A particle in a wavy disc with the harmonics 2, 3 and 6

A hard wall follows (ρ cos t, ρ sin t), with ρ = 1 − 0.15 cos 2t + 0.05 cos 3t − 0.02 cos 6t. Bound the lowest eigenvalue λ of the continuum −∇² inside.

Bounds, including those on the sums u and v, are rounded outwards (lower ones down, upper ones up). Percentages come from the printed bounds.

The area is 1.0127π, so Faber–Krahn gives λ ≥ 5.710. In polar coordinates, these two sums solve −∇²ψ = k²ψ exactly, for k = 2.41 and 2.5:

u = J₀(2.41r) + 0.02 J₁(2.41r) cos θ − 0.44 J₂(2.41r) cos 2θ + 0.33 J₃(2.41r) cos 3θ − 0.38 J₄(2.41r) cos 4θ + 0.77 J₅(2.41r) cos 5θ − 7.4 J₆(2.41r) cos 6θ
v = J₀(2.5r) + 0.06 J₁(2.5r) cos θ − 0.46 J₂(2.5r) cos 2θ + 0.34 J₃(2.5r) cos 3θ − 0.43 J₄(2.5r) cos 4θ + 0.71 J₅(2.5r) cos 5θ − 6 J₆(2.5r) cos 6θ

Along the part of the wall that symmetry doesn't repeat, with each term rounded to three decimals and left out if that gives zero:

t | r | u on the wall | v on the wall
0° | 0.880 | 0.155 + 0.011 − 0.167 + 0.049 − 0.016 + 0.007 − 0.012 = 0.027 | 0.110 + 0.033 − 0.182 + 0.055 − 0.020 + 0.008 − 0.012 = −0.008
15° | 0.905 | 0.120 + 0.011 − 0.149 + 0.037 − 0.009 + 0.002 = 0.012 | 0.075 + 0.032 − 0.162 + 0.042 − 0.011 + 0.002 = −0.022
30° | 0.945 | 0.068 + 0.009 − 0.090 + 0.010 − 0.009 + 0.019 = 0.007 | 0.022 + 0.027 − 0.098 + 0.013 − 0.009 + 0.019 = −0.026
45° | 0.965 | 0.042 + 0.008 − 0.043 + 0.022 − 0.008 = 0.021 | −0.004 + 0.022 − 0.048 + 0.028 − 0.008 = −0.010
60° | 1.005 | −0.009 + 0.005 + 0.096 − 0.067 + 0.013 + 0.007 − 0.026 = 0.019 | −0.055 + 0.015 + 0.103 − 0.074 + 0.016 + 0.007 − 0.026 = −0.014
75° | 1.095 | −0.114 + 0.002 + 0.177 − 0.057 − 0.017 + 0.018 = 0.009 | −0.158 + 0.007 + 0.188 − 0.063 − 0.021 + 0.020 = −0.027
90° | 1.170 | −0.193 + 0.211 − 0.041 + 0.060 = 0.037 | −0.234 + 0.223 − 0.053 + 0.060 = −0.004
105° | 1.165 | −0.188 − 0.002 + 0.182 + 0.064 − 0.020 − 0.024 = 0.012 | −0.229 − 0.006 + 0.193 + 0.071 − 0.026 − 0.026 = −0.023
120° | 1.105 | −0.126 − 0.005 + 0.103 + 0.082 + 0.017 − 0.010 − 0.044 = 0.017 | −0.169 − 0.013 + 0.109 + 0.090 + 0.022 − 0.011 − 0.044 = −0.016
135° | 1.035 | −0.046 − 0.007 + 0.050 + 0.028 + 0.011 = 0.036 | −0.091 − 0.020 + 0.056 + 0.036 + 0.011 = −0.008
150° | 0.945 | 0.068 − 0.009 − 0.090 + 0.010 + 0.009 + 0.019 = 0.007 | 0.022 − 0.027 − 0.098 + 0.013 + 0.009 + 0.019 = −0.062
165° | 0.835 | 0.217 − 0.011 − 0.135 − 0.031 − 0.007 − 0.001 = 0.032 | 0.174 − 0.033 − 0.148 − 0.034 − 0.009 − 0.002 = −0.052
180° | 0.780 | 0.294 − 0.012 − 0.143 − 0.036 − 0.010 − 0.004 − 0.006 = 0.083 | 0.253 − 0.035 − 0.157 − 0.041 − 0.013 − 0.004 − 0.006 = −0.003

A fine grid with a bound on the second derivative proves u ≥ 0.0023 and v ≤ −0.0030 on the whole wall. As v(0) = 1, a nodal domain of v lies inside, so λ ≤ 2.5² = 6.25. If u were negative somewhere inside, that nodal domain would have the level 2.41², and so by Faber–Krahn an area of at least 0.9957π. For r ≤ 0.15, |Jₘ(x)| ≤ (x/2)ᵐ/m! gives u ≥ J₀(0.3615) − 0.012 > 0. The remaining area 0.9902π is too small. So u is positive, and by Barta λ ≥ 2.41² = 5.8081. Linear programs for the coefficients, which must leave a margin for the gaps in the grid, give:

highest order | lower | upper | gap/upper | time
0 | 4.16 | 9.51 | 56% | 0.3 s
1 | 4.22 | 8.37 | 50% | 0.3 s
2 | 5.50 | 6.87 | 20% | 0.3 s
4 | 5.67 | 6.38 | 11% | 0.6 s
7 | 5.85 | 6.20 | 5.6% | 0.7 s
11 | 5.975 | 6.074 | 1.6% | 0.9 s
17 | 6.006 | 6.043 | 0.61% | 1.3 s

The best lower bound, 6.006, beats Faber–Krahn by 5.2%.